Is there a gap in a chain of 4 species with biased exchange?

Each site of an infinite chain has the states |0⟩, |1⟩, |2⟩, |3⟩, and H = Σhᵢ, where hᵢ acts on 2 consecutive sites as P₁ + P₂ + P₃ + P₄ + P₅ + P₆, with orthogonal projectors on
P₁: |01⟩ − 3|10⟩
P₂: |02⟩ − 2|20⟩
P₃: |03⟩ − 2|30⟩
P₄: |12⟩ − 2|21⟩
P₅: |13⟩ − 3|31⟩
P₆: 2|23⟩ − 3|32⟩
Bound Δ, the infimum of the positive spectrum over all finite defects and domain walls between zero-energy states.

All bounds are rounded outwards (lower ones down, upper ones up). The factor after “at least” comes from the printed bounds, and is rounded down.

The moves conserve the counts N(1), N(2) and N(3). Up to period 3, the repeating patterns on which no term acts are 0, 1, 2 and 3.

Upper bounds. H maps a finite defect in such patterns only to other shapes and positions of it, and any positive level among these is at least Δ (z is the Bloch phase per step, tried at ±1). A search of hundreds of defects for low levels gave these examples:
- …000 1 000… only hops, in steps of 1. On it 10H = 10 − 3z − 3z⁻¹. At z = 1 this is 2/5.
- …000 2 000… only hops, in steps of 1. On it 5H = 5 − 2z − 2z⁻¹. At z = 1 this is 1/5.
- …222 3 222… only hops, in steps of 1. On it 13H = 13 − 6z − 6z⁻¹. At z = 1 this is 1/13.

On 3 sites, h₁+h₂ splits the strings on which it acts into connected classes:
001 010 100 (and 3 more with this spectrum): [[1,−3,0], [−3,10,−3], [0,−3,9]]/10, eigenvalues 0, 7/10, 13/10
002 020 200 (and 5 more with this spectrum): [[1,−2,0], [−2,5,−2], [0,−2,4]]/5, eigenvalues 0, 3/5, 7/5
012 021 102 120 201 210 (and 1 more with this spectrum): [[3,−4,−3,0,0,0], [−4,10,0,0,−4,0], [−3,0,11,−4,0,0], [0,0,−4,10,0,−4], [0,−4,0,0,9,−3], [0,0,0,−4,−3,17]]/10, eigenvalues 0, 3/5 (×2), 7/5 (×2), 2
013 031 103 130 301 310: [[2,−3,−3,0,0,0], [−3,11,0,0,−4,0], [−3,0,11,−4,0,0], [0,0,−4,9,0,−3], [0,−4,0,0,9,−3], [0,0,0,−3,−3,18]]/10, characteristic polynomial x(x − 2)(100x² − 200x + 83)², eigenvalues 0, (10 − √17)/10 (×2), (10 + √17)/10 (×2), 2
123 132 213 231 312 321: [[66,−60,−52,0,0,0], [−60,103,0,0,−39,0], [−52,0,117,−39,0,0], [0,0,−39,157,0,−60], [0,−39,0,0,143,−52], [0,0,0,−60,−52,194]]/130, characteristic polynomial x(x − 2)(325x² − 650x + 289)², eigenvalues 0, (65 − 6√13)/65 (×2), (65 + 6√13)/65 (×2), 2
223 232 322 (and 1 more with this spectrum): [[4,−6,0], [−6,13,−6], [0,−6,9]]/13, eigenvalues 0, 7/13, 19/13

Lower bounds. Let εₘ be the least nonzero level of m consecutive terms with open ends. Terms more than 1 apart commute, so their products are ≥ 0, and ‖h‖ ≤ 1. Squaring the block and adding its translates, as Knabe did, then gives Δ ≥ (mεₘ − 1)/(m − 1). A semidefinite program also finds a γ for which H² − γH splits into positive m-term pieces and positive distant products, so Δ ≥ γ.
m | largest matrix | εₘ ≥ | in the class of | Knabe | unknowns in the program | γ | seconds
2 | 6 | 7/13 | 223 | 1/13 | 6 | 1/13 | 0.04
3 | 24 | 0.3472 | 2223 | 0.0208 | – | not run | 0.01
4 | 60 | 0.2532 | 22223 | 0.00426 | – | not run | 0.05
5 | 180 | 0.2005 | 222223 | 0.000625 | – | not run | 0.2

A short certificate, checked exactly, is M = {h₁,h₂} + ΣᵢΣ_P aᵢ(P) Pᵢ ≥ 0, where h = ΣP:
projector | a₁, a₂ | 1 − Σa
P₁, P₂, P₃, P₄, P₅ | 1/2, 11/26 | 1/13
P₆ | 6/13, 6/13 | 1/13
The anticommutators have total weight 1 at distance 1, as in H², and farther terms commute and have products ≥ 0. So the translates of M add up to at most H² − (1/13)H, and Δ ≥ 1/13. On each class of connected states on which a term acts, M is
001 010 100 (and 3 more with this spectrum): [[55,−204,117], [−204,794,−546], [117,−546,585]]/1300, characteristic polynomial x(65000x² − 71700x + 7189), eigenvalues 0, 0.112, 0.992
002 020 200 (and 5 more with this spectrum): [[55,−162,104], [−162,493,−338], [104,−338,260]]/650, characteristic polynomial x(32500x² − 40400x + 1407), eigenvalues 0, 0.0359, 1.21
012 021 102 120 201 210: [[227,−376,−351,156,208,0], [−376,986,156,0,−728,156], [−351,156,1163,−792,0,208], [156,0,−792,986,156,−1144], [208,−728,0,156,783,−789], [0,156,208,−1144,−789,2887]]/1300, characteristic polynomial x(13x − 38)(32500x² − 40400x + 1407)², eigenvalues 0, 0.0359 (×2), 1.21 (×2), 38/13
013 031 103 130 301 310: [[146,−282,−312,156,156,0], [−282,1093,117,0,−780,156], [−312,117,1163,−740,0,156], [156,0,−740,713,117,−858], [156,−780,0,117,783,−828], [0,156,156,−858,−828,3186]]/1300, characteristic polynomial x(13x − 38)(65000x² − 82100x + 2241)², eigenvalues 0, 0.0279 (×2), 1.24 (×2), 38/13
023 032 203 230 302 320: eigenvalues 0, 0.0359, 0.0450, 1.21, 1.23, …
123 132 213 231 312 321: eigenvalues 0, 0.0842, 0.0961, 1.06, 1.08, …
223 232 322 (and 1 more with this spectrum): [[24,−60,36], [−60,150,−90], [36,−90,54]]/169, eigenvalues 0 (×2), 228/169

The certificate meets the last defect's level, so Δ = 1/13 exactly. The level ε₅ exceeds Δ by a factor of at least 2.6.